A lower bound worked in full for triplet germylene (GeH₂) with Ge–H1 at 2.6 Å, (4e, 4o)

The model geometry, chosen for the triplet, is C2v, with these bond lengths in Å: each Ge–H 1.54. Angle: H1–Ge–H2 120°. From there Ge–H1 is set to 2.6 Å, the pieces moving rigidly. H is the Coulomb Hamiltonian of 4 electrons in the 4 natural orbitals of a ³A″ CASSCF/cc-pVTZ solution, with 15 inner orbitals (11 a′, 4 a″) kept full.

Orbitals (Cs labels; main atomic weights):
1 (a′): mixed; Ge 4s 59%, Ge 4p 27%
2 (a′): mixed; H1 1s 79%, Ge 4p 12%
3 (a″): Ge 4pπ
4 (a′): Ge 4p

With E_pq = Σ_σ a†_pσ a_qσ, and leaving out the constant energy of the nuclei and inner orbitals, H = Σ h_pq E_pq + ½ Σ (pq|rs)(E_pq E_rs − δ_qr E_ps). The integrals below, rounded to whole millihartrees (mEh), define this finite model, whose lower bounds say nothing about the continuum. Those not related to them by permutation symmetry are zero.
h₁₁ = −1366, h₂₂ = −1140, h₃₃ = −1074, h₄₄ = −1089, h₁₂ = 13, h₁₄ = −64, h₂₄ = −41
(11|11) = 383, (22|22) = 488, (33|33) = 342, (44|44) = 385, (11|22) = 279, (11|33) = 319, (11|44) = 366, (22|33) = 211, (22|44) = 295, (33|44) = 311
(12|12) = 64, (13|13) = 50, (14|14) = 71, (23|23) = 9, (24|24) = 64, (34|34) = 19
(11|12) = −34, (11|14) = 29, (11|24) = 23, (12|14) = 16, (12|22) = 93, (12|24) = −57, (12|33) = −45, (12|44) = −21, (13|23) = −18, (13|34) = −4, (14|22) = −2, (14|24) = −10, (14|33) = 9, (14|44) = 25, (22|24) = −100, (23|34) = 7, (24|33) = 37, (24|44) = 20

Enclose its lowest triplet energy E by a trial state and a certificate short enough to check.

Energy bounds are rounded outwards (lower ones down, upper ones up), and floors on eigenvalues and the certificate's constant are rounded down. Gaps come from the printed energies.

The determinant Φ with occupations |2110⟩ and parallel open spins has E₀ = 2h₁₁ + h₂₂ + h₃₃ + (11|11) + 2(11|22) + 2(11|33) + (22|33) − (12|12) − (13|13) − (23|23) = −3279. These orthogonal functions have its spin:
E₂₁E₄₂Φ, with squared norm 2 and coupling to Φ −h₁₄ − (11|14) + 2(12|24) + (13|34) − (14|22) − (14|33) = −90
E₄₁²Φ/2, with coupling to Φ (14|14) = 71, lies −2h₁₁ + 2h₄₄ − (11|11) + (44|44) − 2(11|22) − 2(11|33) + 2(22|44) + 2(33|44) + (12|12) + (13|13) − (24|24) − (34|34) = 603 above it
E₄₃E₃₁Φ, with squared norm 2 and coupling to Φ h₁₄ + (11|14) + (13|34) + (14|22) + (14|33) = −32
On Φ and these, H − E₀ has the lower triangle [0; −90, 678; 71, 89, 603; −32, 34, 33, 498]. The coefficients 1, 0.14, −0.14, 0.06 give E ≤ −3279 − 25.4916/1.066 ≤ −3302.91. Full CI, which is numerically exact, gives E ≤ −3305.758, so the correlation energy E₀ − E is 26.758 mEh.

On 4 electrons, H is a sum over pairs of K = (h + h′)/3 + v, where h and h′ act on the pair's two electrons and v is their repulsion. A triplet has on average 2 singlet and 4 triplet pairs. Each costs at least K's lowest eigenvalue for its spin (the D condition). The normalized pair 11 has 2×(−1366)/3 + 383 = −527.7, and 12 has (−1366 − 1140)/3 + 279 ± 64. Here are K's blocks, as rounded lower triangles, each with a floor on its eigenvalues that was proved by exact elimination.
Singlet 11, 12, 14, 22, 24, 33, 44: [−527.7; −42.0, −492.3; 10.8, 25.3, −381.3; 64.0, 137.7, −80.6, −272.0; 22.6, −80.3, −26.7, −160.7, −384.0; 50.0, −25.5, −5.7, 9.0, 9.9, −374.0; 71.0, −14.1, 5.2, 64.0, 9.0, 19.0, −341.0] ≥ −632.4
Singlet 13, 23, 34: [−444.3; −58.7, −518.0; −16.3, 30.3, −391.0] ≥ −552.7
Triplet 12, 14, 24: [−620.3; −6.7, −523.3; −33.7, −6.7, −512.0] ≥ −630.6
Triplet 13, 23, 34: [−544.3; −22.7, −536.0; 8.3, −16.3, −429.0] ≥ −563.4
So E ≥ −2×632.4 − 4×630.6 = −3787.2, a gap of 1799% of the correlation energy.

Holes give the Q condition. The full shell has the Fock elements F₁₁ = −1366 + 383 + 2×279 − 64 + 2×319 − 50 + 2×366 − 71 = 760, F₂₂ = −1140 + 488 + 2×279 − 64 + 2×211 − 9 + 2×295 − 64 = 781, F₃₃ = −1074 + 342 + 2×319 − 50 + 2×211 − 9 + 2×311 − 19 = 872, F₄₄ = −1089 + 385 + 2×366 − 71 + 2×295 − 64 + 2×311 − 19 = 1086, F₁₂ = −32, F₁₄ = 65 and F₂₄ = −24, and the energy tr(h + F) = −1170. Its 4 holes have −F for h and the same repulsion, and form 2 singlet and 4 triplet pairs.
Singlet 11, 12, 14, 22, 24, 33, 44: [−123.7; −33.0, −170.7; 10.4, 47.0, −178.3; 64.0, 146.6, −80.6, −32.7; 22.6, −80.7, −20.3, −130.1, −263.3; 50.0, −25.5, −5.7, 9.0, 9.9, −239.3; 71.0, −14.1, 4.7, 64.0, 39.6, 19.0, −339.0] ≥ −409.1
Singlet 13, 23, 34: [−175.0; −52.3, −331.0; −16.7, 52.0, −322.7] ≥ −383.0
Triplet 12, 14, 24: [−298.7; 15.0, −320.3; −33.3, −0.3, −391.3] ≥ −402.4
Triplet 13, 23, 34: [−275.0; −16.3, −349.0; 8.7, −38.0, −360.7] ≥ −393.5
So E ≥ −1170 − 2×409.1 − 4×402.4 = −3597.8, a gap of 1091%.

Subtracting squares first does better. Let γ_pq = ⟨E_pq⟩ and Γ_pq,rs = Σ_στ ⟨a†_pσ a†_qτ a_sτ a_rσ⟩ = Γ_qp,sr = Γ_rs,pq in a real state, so that ⟨H⟩ = Σ h_pq γ_pq + ½ Σ (pr|qs) Γ_pq,rs. ‖B‖² is ⟨B†B⟩ summed over any spin components, and P†_pq = a†_p↑a†_q↓ + a†_q↑a†_p↓ (one term if p = q).
s₁ = ‖P†₂₂ + 0.63P†₁₂ − 0.18P†₂₄‖² = 1.8586 − 0.3969γ₁₁ − 1.4293γ₂₂ − 0.0324γ₄₄ − 1.26γ₁₂ + 0.2268γ₁₄ + 0.36γ₂₄ + 0.3969Γ₁₂,₁₂ + 0.3969Γ₁₂,₂₁ + 0.5Γ₂₂,₂₂ + 0.0324Γ₂₄,₂₄ + 0.0324Γ₂₄,₄₂ + 1.26Γ₁₂,₂₂ − 0.2268Γ₁₂,₂₄ − 0.2268Γ₁₂,₄₂ − 0.36Γ₂₂,₂₄
s₂ = ‖P†₁₁ + P†₂₂ + 0.25P†₄₄‖² = 2.0625 − γ₁₁ − γ₂₂ − 0.0625γ₄₄ + 0.5Γ₁₁,₁₁ + 0.5Γ₂₂,₂₂ + 0.03125Γ₄₄,₄₄ + Γ₁₁,₂₂ + 0.25Γ₁₁,₄₄ + 0.25Γ₂₂,₄₄
s₃ = ‖E₁₂ + 0.51E₁₄ − 0.31E₄₂ + 0.15E₄₁‖² = 0.0225γ₁₁ + 1.0961γ₂₂ + 0.2601γ₄₄ − 0.093γ₁₂ + 1.02γ₂₄ + Γ₁₂,₂₁ + 0.2826Γ₁₄,₄₁ + 0.0961Γ₂₄,₄₂ + 0.3Γ₁₁,₂₄ + 0.153Γ₁₁,₄₄ − 0.62Γ₁₂,₂₄ + 1.02Γ₁₂,₄₁ − 0.3162Γ₁₂,₄₄ − 0.093Γ₁₄,₄₂
s₄ = ‖P†₁₃ − 0.7P†₂₃ − 0.12P†₃₄‖² = 3.0088 − γ₁₁ − 0.49γ₂₂ − 1.5044γ₃₃ − 0.0144γ₄₄ + 1.4γ₁₂ + 0.24γ₁₄ − 0.168γ₂₄ + Γ₁₃,₁₃ + Γ₁₃,₃₁ + 0.49Γ₂₃,₂₃ + 0.49Γ₂₃,₃₂ + 0.0144Γ₃₄,₃₄ + 0.0144Γ₃₄,₄₃ − 1.4Γ₁₃,₂₃ − 1.4Γ₁₃,₃₂ − 0.24Γ₁₃,₃₄ − 0.24Γ₁₃,₄₃ + 0.168Γ₂₃,₃₄ + 0.168Γ₂₃,₄₃
s₅ = ‖E₁₃ − 0.32E₃₄ − 0.14E₃₂ + 0.09E₃₁‖² = 0.0081γ₁₁ + 0.0196γ₂₂ + γ₃₃ + 0.1024γ₄₄ − 0.0252γ₁₂ − 0.0576γ₁₄ + 0.0896γ₂₄ + 1.0081Γ₁₃,₃₁ + 0.0196Γ₂₃,₃₂ + 0.1024Γ₃₄,₄₃ + 0.18Γ₁₁,₃₃ − 0.28Γ₁₂,₃₃ − 0.0252Γ₁₃,₃₂ − 0.0576Γ₁₃,₃₄ − 0.64Γ₁₄,₃₃ + 0.0896Γ₂₃,₃₄
s₆ = ‖E₁₄ + 0.39E₂₂ − 0.38E₃₃ + 0.24E₄₁‖² = 0.0576γ₁₁ + 0.1521γ₂₂ + 0.1444γ₃₃ + γ₄₄ + 1.0576Γ₁₄,₄₁ + 0.1521Γ₂₂,₂₂ − 0.2964Γ₂₃,₂₃ + 0.1444Γ₃₃,₃₃ + 0.48Γ₁₁,₄₄ + 0.9672Γ₁₂,₄₂ − 0.9424Γ₁₃,₄₃
s₇ = ‖P†₂₂ − 0.57P†₁₄‖² = 1.6498 − 0.3249γ₁₁ − γ₂₂ − 0.3249γ₄₄ + 0.3249Γ₁₄,₁₄ + 0.3249Γ₁₄,₄₁ + 0.5Γ₂₂,₂₂ − 1.14Γ₁₄,₂₂
s₈ = ‖E₁₄ − 0.64E₂₄ + 0.26E₄₁ + 0.25E₂₁‖² = 0.1301γ₁₁ + 1.4096γ₄₄ − 0.32γ₁₄ + 0.0625Γ₁₂,₂₁ + 1.0676Γ₁₄,₄₁ + 0.4096Γ₂₄,₄₂ + 0.5Γ₁₁,₂₄ + 0.52Γ₁₁,₄₄ − 0.32Γ₁₂,₂₄ + 0.13Γ₁₂,₄₁ − 0.3328Γ₁₂,₄₄ − 1.28Γ₁₄,₄₂
s₉ = ‖E₃₄ + 0.28E₁₃ − 0.25E₃₂ + 0.04E₃₁‖² = 0.0016γ₁₁ + 0.0625γ₂₂ + 0.0784γ₃₃ + γ₄₄ − 0.02γ₁₂ + 0.08γ₁₄ − 0.5γ₂₄ + 0.08Γ₁₃,₃₁ + 0.0625Γ₂₃,₃₂ + Γ₃₄,₄₃ + 0.0224Γ₁₁,₃₃ − 0.14Γ₁₂,₃₃ − 0.02Γ₁₃,₃₂ + 0.08Γ₁₃,₃₄ + 0.56Γ₁₄,₃₃ − 0.5Γ₂₃,₃₄
s₁₀ = ‖P†₃₃ + 0.86P†₁₁ − 0.13P†₁₂‖² = 1.7734 − 0.7565γ₁₁ − 0.0169γ₂₂ − γ₃₃ + 0.2236γ₁₂ + 0.3698Γ₁₁,₁₁ + 0.0169Γ₁₂,₁₂ + 0.0169Γ₁₂,₂₁ + 0.5Γ₃₃,₃₃ − 0.2236Γ₁₁,₁₂ + 0.86Γ₁₁,₃₃ − 0.26Γ₁₂,₃₃

In ⟨H⟩ − 143.6s₁ − 59.5s₂ − 34s₃ − 26s₄ − 59s₅ − 29s₆ − 78.8s₇ − 24s₈ − 26s₉ − 32.4s₁₀, these coefficients change:
constant: −1.8586×143.6 − 2.0625×59.5 − 3.0088×26 − 1.6498×78.8 − 1.7734×32.4 ≥ −655.31
γ₁₁: −1366 + 0.3969×143.6 + 59.5 − 0.0225×34 + 26 − 0.0081×59 − 0.0576×29 + 0.3249×78.8 − 0.1301×24 − 0.0016×26 + 0.7565×32.4 ≈ −1179.47
γ₂₂: −1140 + 1.4293×143.6 + 59.5 − 1.0961×34 + 0.49×26 − 0.0196×59 − 0.1521×29 + 78.8 − 0.0625×26 + 0.0169×32.4 ≈ −827.62
γ₃₃: −1074 + 1.5044×26 − 59 − 0.1444×29 − 0.0784×26 + 32.4 ≈ −1067.71
γ₄₄: −1089 + 0.0324×143.6 + 0.0625×59.5 − 0.2601×34 + 0.0144×26 − 0.1024×59 − 29 + 0.3249×78.8 − 1.4096×24 − 26 ≈ −1158.37
γ₁₂: 26 + 1.26×143.6 + 0.093×34 − 1.4×26 + 0.0252×59 + 0.02×26 − 0.2236×32.4 ≈ 168.46
γ₁₄: −128 − 0.2268×143.6 − 0.24×26 + 0.0576×59 + 0.32×24 − 0.08×26 ≈ −157.81
γ₂₄: −82 − 0.36×143.6 − 1.02×34 + 0.168×26 − 0.0896×59 + 0.5×26 ≈ −156.29
Γ₁₁,₁₁: 191.5 − 0.5×59.5 − 0.3698×32.4 ≈ 149.77
Γ₁₂,₁₂: 279 − 0.3969×143.6 − 0.0169×32.4 ≈ 221.46
Γ₁₂,₂₁: 64 − 0.3969×143.6 − 34 − 0.0625×24 − 0.0169×32.4 ≈ −29.04
Γ₁₃,₁₃: 319 − 26 = 293
Γ₁₃,₃₁: 50 − 26 − 1.0081×59 − 0.08×26 ≈ −37.56
Γ₁₄,₁₄: 366 − 0.3249×78.8 ≈ 340.4
Γ₁₄,₄₁: 71 − 0.2826×34 − 1.0576×29 − 0.3249×78.8 − 1.0676×24 ≈ −20.5
Γ₂₂,₂₂: 244 − 0.5×143.6 − 0.5×59.5 − 0.1521×29 − 0.5×78.8 ≈ 98.64
Γ₂₃,₂₃: 211 − 0.49×26 + 0.2964×29 ≈ 206.86
Γ₂₃,₃₂: 9 − 0.49×26 − 0.0196×59 − 0.0625×26 ≈ −6.52
Γ₂₄,₂₄: 295 − 0.0324×143.6 ≈ 290.35
Γ₂₄,₄₂: 64 − 0.0324×143.6 − 0.0961×34 − 0.4096×24 ≈ 46.25
Γ₃₃,₃₃: 171 − 0.1444×29 − 0.5×32.4 ≈ 150.61
Γ₃₄,₃₄: 311 − 0.0144×26 ≈ 310.63
Γ₃₄,₄₃: 19 − 0.0144×26 − 0.1024×59 − 26 ≈ −13.42
Γ₄₄,₄₄: 192.5 − 0.03125×59.5 ≈ 190.64
Γ₁₁,₁₂: −68 + 0.2236×32.4 ≈ −60.76
Γ₁₁,₂₂: 64 − 59.5 = 4.5
Γ₁₁,₂₄: 32 − 0.3×34 − 0.5×24 = 9.8
Γ₁₁,₃₃: 50 − 0.18×59 − 0.0224×26 − 0.86×32.4 ≈ 10.93
Γ₁₁,₄₄: 71 − 0.25×59.5 − 0.153×34 − 0.48×29 − 0.52×24 ≈ 24.52
Γ₁₂,₂₂: 186 − 1.26×143.6 ≈ 5.06
Γ₁₂,₂₄: −114 + 0.2268×143.6 + 0.62×34 + 0.32×24 ≈ −52.67
Γ₁₂,₃₃: −36 + 0.28×59 + 0.14×26 + 0.26×32.4 ≈ −7.42
Γ₁₂,₄₁: 32 − 1.02×34 − 0.13×24 = −5.8
Γ₁₂,₄₂: −4 + 0.2268×143.6 − 0.9672×29 ≈ 0.52
Γ₁₂,₄₄: −20 + 0.3162×34 + 0.3328×24 ≈ −1.26
Γ₁₃,₂₃: −90 + 1.4×26 = −53.6
Γ₁₃,₃₂: −36 + 1.4×26 + 0.0252×59 + 0.02×26 ≈ 2.41
Γ₁₃,₃₄: −8 + 0.24×26 + 0.0576×59 − 0.08×26 ≈ −0.44
Γ₁₃,₄₃: 18 + 0.24×26 + 0.9424×29 ≈ 51.57
Γ₁₄,₂₂: −114 + 1.14×78.8 ≈ −24.17
Γ₁₄,₃₃: −8 + 0.64×59 − 0.56×26 = 15.2
Γ₁₄,₄₂: −20 + 0.093×34 + 1.28×24 ≈ 13.88
Γ₂₂,₂₄: −200 + 0.36×143.6 ≈ −148.3
Γ₂₂,₄₄: 64 − 0.25×59.5 ≈ 49.13
Γ₂₃,₃₄: 14 − 0.168×26 − 0.0896×59 + 0.5×26 ≈ 17.35
Γ₂₃,₄₃: 74 − 0.168×26 ≈ 69.63
Sharing each, unrounded, among its equal moments gives new integrals, and a new K.
Singlet 11, 12, 14, 22, 24, 33, 44: [−486.78; −3.25, −476.62; 3.82, −5.95, −459.38; 4.50, 43.29, −17.09, −354.47; 6.93, −52.38, 14.02, −141.71, −325.40; 10.93, −5.24, 10.75, 9.00, 9.90, −410.58; 24.52, −0.89, −1.84, 49.13, −8.55, 19.00, −390.96] ≥ −493.78
Singlet 13, 23, 34: [−493.62; 2.48, −431.44; −0.74, 17.44, −444.82] ≥ −493.77
Triplet 12, 14, 24: [−418.53; −0.15, −418.38; −0.29, 0.14, −417.90] ≥ −418.68
Triplet 13, 23, 34: [−418.50; 0.07, −418.40; 0.30, −0.09, −417.98] ≥ −418.68
So E ≥ −655.31 − 2×493.78 − 4×418.68 = −3317.59, a gap of 44%, and with the short trial state −3317.59 ≤ E ≤ −3302.91.

What each square buys, with the weights optimized afresh each time:
square | E ≥ with those up to it | E ≥ with all but it
s₁ | −3538 | −3502.7
s₂ | −3502.7 | −3387.1
s₃ | −3459.1 | −3398.1
s₄ | −3418.2 | −3347.4
s₅ | −3401.6 | −3396.2
s₆ | −3359.0 | −3358.6
s₇ | −3339.4 | −3348.2
s₈ | −3335.8 | −3339.4
s₉ | −3332.3 | −3334.2
s₁₀ | −3316.9 | −3332.3

A semidefinite program over all squares of aa, a†a† and a†a (DQG) certifies −3310.40 (a gap of 17%, in 0.06 s). Adding T1 and T2′, the sums of two squares of cubic operators whose three-electron terms cancel, gives −3305.805 (a gap of 0.18%, in 0.2 s).